Six quantum particles joined as a network of 8 bonds: bounds from springs

Six distinguishable particles of mass 1, except that number 4 has mass 4, move in the three-dimensional continuum at zero total momentum. They are bonded along 15, 16, 23, 24, 25, 34, 35, 56, and H = Σpᵢ²/2mᵢ + Σ_bonds v(r), with ħ = 1. Bound the ground-state energy E for v = √r and v = r⁴.

Bounds are rounded outwards (lower ones down, upper ones up), and the constants in their formulas in the safe direction; error margins can move even an exact value by one in its last digit. Percentages come from the printed numbers.

If the kinetic energy is at least Σap², with each p conjugate to its bond, then E is at least the sum of the lowest levels e(a) of ap² + v. The naive split divides each particle's 1/2m equally among its bonds. Any springs kr²/2 on the bonds give a split that wastes nothing: if their ground state has ⟨r²⟩ = (3/2)D on a bond, then a = kD²/2 and p = Σₗ⟨rₗ·r⟩pₗ/⟨r²⟩ (optimized Hall–Post). In the tables D, a and e are rounded down in turn, and sums count each bond of a row. For k = 1 the normal modes' z = ω² solve (z − 3)(z − 4)(2z³ − 15z² + 26z − 9) = 0, and are 0.461, 1.90, 3, 4, 5.14, so Σω = ΣD ≈ 8.06.
bonds | naive a | D | a
15, 56 | 1/4 + 1/8 = 3/8 | 1.09158 | 0.59577
16 | 1/4 + 1/4 = 1/2 | 1.15470 | 0.66666
23 | 1/6 + 1/6 = 1/3 | 0.99999 | 0.49999
24, 34 | 1/6 + 1/16 = 11/48 | 0.82884 | 0.34348
25, 35 | 1/6 + 1/8 = 7/24 | 1.03027 | 0.53072

For v = √r, scaling gives e(a) ≥ 1.83339 a^(1/5). The best springs obey k ∝ 1/D^(3/4), solved by iteration (0.05 s) and rounded.
bond | naive e | e at k = 1 | tuned k | D | a | e
15 (×2) | 1.506 | 1.65299 | 0.74 | 1.27129 | 0.59798 | 1.65421
16 | 1.596 | 1.69058 | 0.7 | 1.36717 | 0.65420 | 1.68421
23 | 1.471 | 1.59605 | 0.84 | 1.07211 | 0.48275 | 1.58489
24 (×2) | 1.365 | 1.48059 | 1 | 0.85073 | 0.36187 | 1.49611
25 (×2) | 1.432 | 1.61520 | 0.8 | 1.13946 | 0.51934 | 1.60821
Summing over bonds gives E ≥ 11.673 (naive), 12.78419 (k = 1) and 12.78616 (tuned k). Parabolas α + 0.247 kr²/2 that touch v lie above it, so envelope theory gives Σα + (3/2)Σω ≤ 8.114 + 10.896 × √0.247, and E ≤ 13.530. A Gaussian with variances sD has ⟨H⟩ ≤ 2.7240/s + 10.125 s^(1/4), so E ≤ 12.844 at s = 1.06. Write it as exp(−ρ²/4s). Any function of this hyperradius ρ sees at most −0.72640∇² + 5.2103 √ρ in 15 dimensions, the operator that reproduces those terms, so E ≤ 12.830. A sum of 50 Gaussians reaches 12.807 (14 s).
Thus 12.78616 ≤ E ≤ 12.807. Relative to the best upper bound, the three splits fall short by 8.9%, 0.18% and 0.16%, and the envelope misses by 5.6%. Tuning the springs closes 9% of the gap left at k = 1.

For v = r⁴, scaling gives e(a) ≥ 3.79967 a^(2/3). The best springs obey k ∝ D, solved by iteration (0.05 s) and rounded.
bond | naive e | e at k = 1 | tuned k | D | a | e
15 (×2) | 1.975 | 2.6902 | 0.96 | 1.11158 | 0.59309 | 2.6822
16 | 2.393 | 2.8996 | 1 | 1.16247 | 0.67566 | 2.9257
23 | 1.826 | 2.3936 | 0.91 | 1.06298 | 0.51411 | 2.4384
24 (×2) | 1.422 | 1.8635 | 0.79 | 0.91369 | 0.32975 | 1.8135
25 (×2) | 1.671 | 2.4907 | 0.93 | 1.07622 | 0.53858 | 2.5152
Summing over bonds gives E ≥ 14.355 (naive), 19.3820 (k = 1) and 19.3859 (tuned k). Parabolas α + 3.64 kr²/2 that touch v lie below it, so envelope theory gives Σα + (3/2)Σω ≥ −5.507 + 11.564 × √3.64, and E ≥ 16.555. A Gaussian with variances sD has ⟨H⟩ ≤ 2.8911/s + 134.09 s², so E ≤ 19.631 at s = 0.221. Functions of its hyperradius see at most −0.77096∇² + 0.52585 ρ⁴ in 15 dimensions, so E ≤ 19.556. A sum of 50 Gaussians reaches 19.461 (2.0 s).
Thus 19.3859 ≤ E ≤ 19.461. Relative to the best upper bound, the three splits fall short by 26%, 0.41% and 0.39%, and the envelope misses by 15%. Tuning the springs closes 5% of the gap left at k = 1.